Critical couplings of two, three and many bosons with the attraction (1/r)e^(−r) + e^(−4r)

In the 3D continuum (ħ = 1), N bosons have H = Σ pᵢ²/2 − gΣ v(rᵢⱼ), with v = (1/r)e^(−r) + e^(−4r). Let g(N) be the infimum of the g at which H takes negative values. Bound g(3), and compare with g(2).

Final and intermediate bounds are rounded outwards (lower ones down, upper ones up), with the terms of ⟨v⟩ rounded down and the closing ranges of g inwards. Gaps come from the printed bounds.

1. Reduction to a pair. Since Σ pᵢ² ≥ Σ (pᵢ − pⱼ)²/N, H is at least 2/N of a sum of two-body Hamiltonians with coupling Ng/2. So g(N) ≥ 2g(2)/N. As v ≥ 0, by Birman and Schwinger 1/g(2) is the largest eigenvalue of the s-wave kernel K = √v(r)·min(r, r′)·√v(r′) on r > 0. No eigenvalue is negative, so the largest lies between tr K²/tr K and √(tr K²) ≤ tr K.

2. The trace. tr K = ∫rv dr = 1 + 1/16 = 17/16, so g(2) ≥ 0.9411 and g(3) ≥ 2·0.9411/3 ≥ 0.627.

3. The trace of the square. tr K² = 2∫vI dr, where I = ∫₀ʳ s²v ds = 33/32 − (1 + r)e^(−r) − (1/32 + r/8 + r²/4)e^(−4r). The 1/r terms give ∫Σ c·e^(−ar)dr/r = −Σ c ln a, as Σc = 0. Collecting equal exponents, tr K² = 2(−1/2 + 33/128 − 0.275 − 7/1024 + ln(2) + (1/32)·ln(5)) ≈ 0.43884. So 1.509 ≤ 1/√(tr K²) ≤ g(2) ≤ tr K/tr K² ≤ 2.422, and g(3) ≥ 2·1.509/3 = 1.006.

4. Three bosons. In exp(−0.4(r₁₂ + r₁₃ + r₂₃)), integrating out the third particle gives r₁₂ the density (512r²/875 + 2048r³/4375 + 8192r⁴/65625)e^(−1.6r), so ⟨v⟩ ≥ 0.08655 + 0.05326 + 0.01638 + 0.00666 + 0.00285 + 0.00054 = 0.16624. By parts, the kinetic energy for each pair is 0.4⟨1/r⟩ = 8/35, and ⟨H⟩ < 0 once g⟨v⟩ exceeds it. So g(3) ≤ (8/35)/0.16624 ≤ 1.375.

5. Many bosons. With all in e^(−r), r₁₂ has the density (r²/2 + r³ + 2r⁴/3)e^(−2r), so ⟨v⟩ ≥ 0.05555 + 0.07407 + 0.04938 + 0.00462 + 0.00462 + 0.00205 = 0.19029. The relative kinetic energy is (1/2)(N − 1), against gN(N − 1)⟨v⟩/2. So N·g(N) ≤ 1/0.19029 ≤ 5.256, while step 1 gives N·g(N) ≥ 3.018.

Result: 1.006 ≤ g(3) ≤ 1.375. Relative to the lower bound on g(2), 1.509, the gaps are 49.6% (trace) and 24.5% (trace of the square). For 1.375 < g < 1.509, three bind and two don't. For 0.876 < g < 1.006, six have negative energy and three don't. Numerically g(2) ≈ 1.575 (uncertified).

Second case. N bosons have H = Σ pᵢ²/2 − gΣ v(rᵢⱼ), with v = (1/r)e^(−r) + 8e^(−4r).

1. Reduction to a pair. As in the last case.

2. The trace. tr K = ∫rv dr = 1 + 1/2 = 3/2, so g(2) ≥ 0.6666 and g(3) ≥ 2·0.6666/3 ≥ 0.444.

3. The trace of the square. tr K² = 2∫vI dr, where I = ∫₀ʳ s²v ds = 5/4 − (1 + r)e^(−r) − (1/4 + r + 2r²)e^(−4r). Collecting equal exponents, tr K² = 2(−1/2 + 5/2 − 2.2 − 7/16 + ln(2) + (1/4)·ln(5)) ≈ 0.91601. So 1.044 ≤ 1/√(tr K²) ≤ g(2) ≤ tr K/tr K² ≤ 1.638, and g(3) ≥ 2·1.044/3 = 0.696.

4. Three bosons. In exp(−(1/2)(r₁₂ + r₁₃ + r₂₃)), integrating out the third particle gives r₁₂ the density (8r²/7 + 8r³/7 + 8r⁴/21)e^(−2r), so ⟨v⟩ ≥ 0.12698 + 0.08465 + 0.02821 + 0.08465 + 0.04232 + 0.00940 = 0.37621. By parts, the kinetic energy for each pair is (1/2)⟨1/r⟩ = 5/14, and ⟨H⟩ < 0 once g⟨v⟩ exceeds it. So g(3) ≤ (5/14)/0.37621 ≤ 0.950.

5. Many bosons. With all in e^(−4r/3), r₁₂ has the density (32r²/27 + 256r³/81 + 2048r⁴/729)e^(−8r/3), so ⟨v⟩ ≥ 0.08815 + 0.12822 + 0.09325 + 0.064 + 0.0768 + 0.04096 = 0.49138. The relative kinetic energy is (8/9)(N − 1), against gN(N − 1)⟨v⟩/2. So N·g(N) ≤ (16/9)/0.49138 ≤ 3.618, while step 1 gives N·g(N) ≥ 2.088.

Result: 0.696 ≤ g(3) ≤ 0.950. Relative to the lower bound on g(2), 1.044, the gaps are 48.5% (trace) and 24.3% (trace of the square). For 0.950 < g < 1.044, three bind and two don't. For 0.603 < g < 0.696, six have negative energy and three don't. Numerically g(2) ≈ 1.085 (uncertified).

Third case. N bosons have H = Σ pᵢ²/2 − gΣ v(rᵢⱼ), with v = (1/r)e^(−r) + 48e^(−4r).

1. Reduction to a pair. As in the last case.

2. The trace. tr K = ∫rv dr = 1 + 3 = 4, so g(2) ≥ 0.25 and g(3) ≥ 2·0.25/3 = 1/6 ≥ 0.1666.

3. The trace of the square. tr K² = 2∫vI dr, where I = ∫₀ʳ s²v ds = 5/2 − (1 + r)e^(−r) − (3/2 + 6r + 12r²)e^(−4r). Collecting equal exponents, tr K² = 2(−1/2 + 30 − 13.2 − 63/4 + ln(2) + (3/2)·ln(5)) ≈ 7.3146. So 0.3697 ≤ 1/√(tr K²) ≤ g(2) ≤ tr K/tr K² ≤ 0.5469, and g(3) ≥ 2·0.3697/3 ≥ 0.2464.

4. Three bosons. In exp(−(3/4)(r₁₂ + r₁₃ + r₂₃)), integrating out the third particle gives r₁₂ the density (27r²/7 + 81r³/14 + 81r⁴/28)e^(−3r), so ⟨v⟩ ≥ 0.2410 + 0.1808 + 0.0678 + 1.0795 + 0.6939 + 0.1982 = 2.4612. By parts, the kinetic energy for each pair is (3/4)⟨1/r⟩ = 45/56, and ⟨H⟩ < 0 once g⟨v⟩ exceeds it. So g(3) ≤ (45/56)/2.4612 ≤ 0.3265.

5. Many bosons. With all in e^(−2r), r₁₂ has the density (4r² + 16r³ + 64r⁴/3)e^(−4r), so ⟨v⟩ ≥ 0.16 + 0.256 + 0.2048 + 0.75 + 1.125 + 0.75 = 3.2458. The relative kinetic energy is 2(N − 1), against gN(N − 1)⟨v⟩/2. So N·g(N) ≤ 4/3.2458 ≤ 1.233, while step 1 gives N·g(N) ≥ 0.7394.

Result: 0.2464 ≤ g(3) ≤ 0.3265. Relative to the lower bound on g(2), 0.3697, the gaps are 43.3% (trace) and 21.7% (trace of the square). For 0.3265 < g < 0.3697, three bind and two don't. For 0.2055 < g < 0.2464, six have negative energy and three don't. Numerically g(2) ≈ 0.3798 (uncertified).